Ground-state energy in the plane of matter with the inverse-cube repulsion 1/r³

Identical classical particles lie in the plane at mean density 1, with the pair energy v(r) = 1/r³. Bound e₀, the infimum of the energy per particle e over all periodic configurations, with any cell and any number of particles in it.

Bounds are rounded outwards (lower ones down, upper ones up). Gaps come from the printed bounds.

The potential is a mixture of Gaussians, v = ∫ exp(−τr²) dμ with dμ = τ^(1/2) dτ/Γ(3/2). Each is positive and has a positive transform, so it contributes at least the larger of 0 and [(π/τ) − 1]/2. So split v at τ = π into the narrow part s = Γ(3/2, πr²)/(Γ(3/2) r³) and the wide part w, with ŵ(k) = ∫₀^π (π/τ) exp(−π²k²/τ) dμ. Poisson summation gives
e = b + ½ Σ n s(r) + ½ Σ m ŵ(k),
where n is the mean number of partners at distance r, m ≥ 0 is the Bragg intensity at |k| > 0 (1 for each reciprocal vector of a lattice), and transforms use exp(−2πik·x). Both sums are nonnegative, as in Onsager's argument, so e₀ ≥ b = [ŵ(0) − w(0)]/2 ≈ (12.56637 − 4.18879)/2, which rounds down to 4.18879.

Crystals, with both sums taken over all shells and their tails bounded:
crystal | first two r (n) | ½ Σ n s | first two k (m) | ½ Σ m ŵ | e, at most
triangular | 1.075 (6), 1.861 (6) | 0.15524 | 1.075 (6), 1.861 (6) | 0.10234 | 4.4464
square | 1 (4), 1.414 (4) | 0.20125 | 1 (4), 1.414 (4) | 0.12677 | 4.5169
kagome | 0.931 (4), 1.612 (4) | 0.3533 | 0.62 (0.67), 1.075 (0.67) | 0.3069 | 4.8490
honeycomb | 0.877 (3), 1.52 (6) | 0.4110 | 0.76 (1.5), 1.316 (6) | 0.2705 | 4.8703
Carried to more digits, the first has e ≤ 4.4463725502.

The sums can't both be small. For any radial Schwartz function g, Σ n g(r) − Σ m ĝ(k) = ĝ(0) − g(0), so g ≤ s and ĝ ≥ −ŵ give Cohn and Kumar's bound e₀ ≥ b + [ĝ(0) − g(0)]/2. One shell, the same in r and k, satisfies this identity for every cubic in x = πr² times e⁻ˣ if 2x² − 9x + 6 = 0 and n = m = eˣ/(2x − 1). The larger root is x = 3.686, so r = 1.0832 and n = 6.260. A cubic can thus gain at most (6.260/2)(0.04794 + 0.03177), which rounds up to 0.250. With x = πr² and y = πk², the transform takes x, x², x³ times e⁻ˣ to 1 − y, 2 − 4y + y², 6 − 18y + 9y² − y³ times e⁻ʸ. So
g = (0.251 + 0.294x + 0.363x² − 0.087x³) e⁻ˣ has
ĝ = (0.749 − 0.18y − 0.42y² + 0.087y³) e⁻ʸ.
Interval arithmetic proves both inequalities for this pair, which gains 0.249: e₀ ≥ 4.4377.

Optimized polynomials, verified in the same way. Gaps are relative to the upper bound. The shells (uncertified) are the first with a weight over 0.001 in the relaxed optimum, the cheapest n, m ≥ 0 that obey Poisson's formula to that degree. No configuration need have them.
degree | r (n) | k (m) | lower bound | gap | seconds
3 | 1.083 (6.26) | 1.083 (6.26) | 4.43829 | 0.18% | 0.05
7 | 1.075 (6.03), 1.92 (9.31) | 1.076 (6.03), 1.92 (9.31) | 4.445569 | 0.018% | 0.08
11 | 1.075 (6.01), 1.884 (7.32) | 1.075 (6.01), 1.884 (7.32) | 4.446130 | 0.0055% | 0.1
19 | 1.075 (6), 1.861 (6) | 1.075 (6), 1.861 (6) | 4.44637203 | 1.2×10⁻⁵% | 0.2
31 | 1.075 (6), 1.861 (6) | 1.075 (6), 1.861 (6) | 4.4463725490 | 2.7×10⁻⁸% | 0.4
So 4.4463725490 ≤ e₀ ≤ 4.4463725502.

With the g of degree 31, Σ n (s − g) is at most twice the gap of 1.2×10⁻⁹ in any configuration at least as good as the best crystal here. For r ≤ 0.85, s − g ≥ 0.15, so a particle averages at most 1.6×10⁻⁸ partners there, where an ideal gas has 2.3. For r ≤ 0.95, s − g ≥ 0.028, so a particle averages at most 8.6×10⁻⁸ partners there, where an ideal gas has 2.8. For 1.25 ≤ r ≤ 1.55, s − g ≥ 0.0046, so a particle averages at most 5.3×10⁻⁷ partners there, where an ideal gas has 2.6.